Bounds on ground-state correlations in the spinless t–V model on the chain at n = 1/4

Spinless fermions move on an infinite one-dimensional lattice. The bonds are j–(j+1). Each site has two bonds.

  H = Σ_bonds [−t T_ij + V n_i n_j],

with T_ij = c†_i c_j + h.c. and n_i = c†_i c_i. Here t = 1 and V = −1. There are n = 1/4 fermions per site, and e is the ground-state energy per site. What can be proved about ⟨n_0 n_1⟩ and ⟨T_01⟩ and about other local means, in any ground state averaged over the translations and point symmetries of H?

Bounds and proved ranges are rounded outwards (lower ends down, upper ends up), and a tiny safety margin can shift even round values. Percentages and ratios come from the printed numbers.

The state's expectation values (moments) have the given density, and obey four more kinds of constraint. Minimizing and maximizing a mean over all symmetric moments that do so is a semidefinite program, whose dual certifies the range.

Positivity: ⟨O†O⟩ ≥ 0 for every O on one bond, and for all linear combinations of the following. Operators are taken from windows: those of radius 0 to 15, counted in bonds, around the sites 0 1 2 3 4 5 6 7 hold 8, 10, 12, 14, …, 36 and 38 sites. The largest supplies c_i. That of radius 6 supplies n_i; c†_i c_j; c_i c_j; ñ_i c_j; c†_i c_j c_k. Here a pair i, j is a bond; a triple i, j, k is any three connected sites; ñ_i = n_i − ½. Adjoints are included. Positivity is also imposed for all O on the sites 0 1 2 3 4 5. These involve 634 moments and give e ≥ −0.46810.

Energy: a ground state lies below every trial state. Uncorrelated sites, filled at random, have energy −0.0625. A Hartree–Fock state with about equal densities on all sites gives e ≤ −0.46199. Matrix-product states of bond dimension 16 and 40 give e ≤ −0.46633 and −0.46635. So the moments' energy is held below −0.46635.

Stationarity: ⟨[H, O]⟩ = 0 for every number-conserving O. A search among O of low degree gave three independent equations with no new moments.

Stability: the state is a ground state of H − μN for some chemical potential μ, so ⟨O†[H − μN, O]⟩ ≥ 0. This is imposed for linear combinations of one-site operators from the window of radius 6. Since μ is unknown, they have to conserve N. For Hermitian O it is the sum rule ⟨[O, [H, O]]⟩ ≥ 0:
  O = n_0 gives 2⟨T_01⟩ ≥ 0.

The table has the proved ranges as constraints are added, and then as some are weakened again.
constraints | ⟨n_0 n_1⟩ | ⟨T_01⟩ | seconds
single bonds and energy | 0.0000 to 0.0337 | 0.4326 to 0.5001 | <0.1
positivity and energy | 0.0166 to 0.0294 | 0.4370 to 0.4497 | 10
+ stationarity | 0.0191 to 0.0259 | 0.4404 to 0.4473 | 10
+ stability | 0.0191 to 0.0259 | 0.4404 to 0.4473 | 9
no energy ceiling | 0.0000 to 0.2501 | −0.0001 to 0.4476 | 7
no energy ceiling and no stability | 0.0000 to 0.2501 | −0.4491 to 0.4476 | 8
For ⟨n_0 n_1⟩, stationarity narrows the range by 47%. With no ceiling it is 37 times as wide. For ⟨T_01⟩, stationarity narrows the range by 46%. With no ceiling it is 65 times as wide, and there stability cuts 50% of the range.

With all constraints, the proved ranges are these, beside uncertified values.
mean | bonds apart | proved range | best trial state | mean field
⟨T_01⟩ | 1 | 0.4404 to 0.4473 | 0.4445 | 0.4502
⟨T_02⟩ | 2 | 0.296 to 0.316 | 0.308 | 0.318
⟨T_03⟩ | 3 | 0.125 to 0.156 | 0.144 | 0.150
⟨T_04⟩ | 4 | −0.021 to 0.020 | 0.003 | 0.000
⟨n_0 n_1⟩ | 1 | 0.0191 to 0.0259 | 0.0219 | 0.0118
⟨n_0 n_2⟩ | 2 | 0.0356 to 0.0450 | 0.0399 | 0.0372
⟨n_0 n_3⟩ | 3 | 0.0478 to 0.0564 | 0.0524 | 0.0569
⟨n_0 n_4⟩ | 4 | 0.049 to 0.065 | 0.058 | 0.063

The ranges exclude the mean-field value of ⟨T_01⟩, ⟨T_02⟩, ⟨n_0 n_1⟩ and ⟨n_0 n_3⟩. The energy itself is known to 0.43% of the 0.40385 gained over the uncorrelated sites: −0.46810 ≤ e ≤ −0.46635.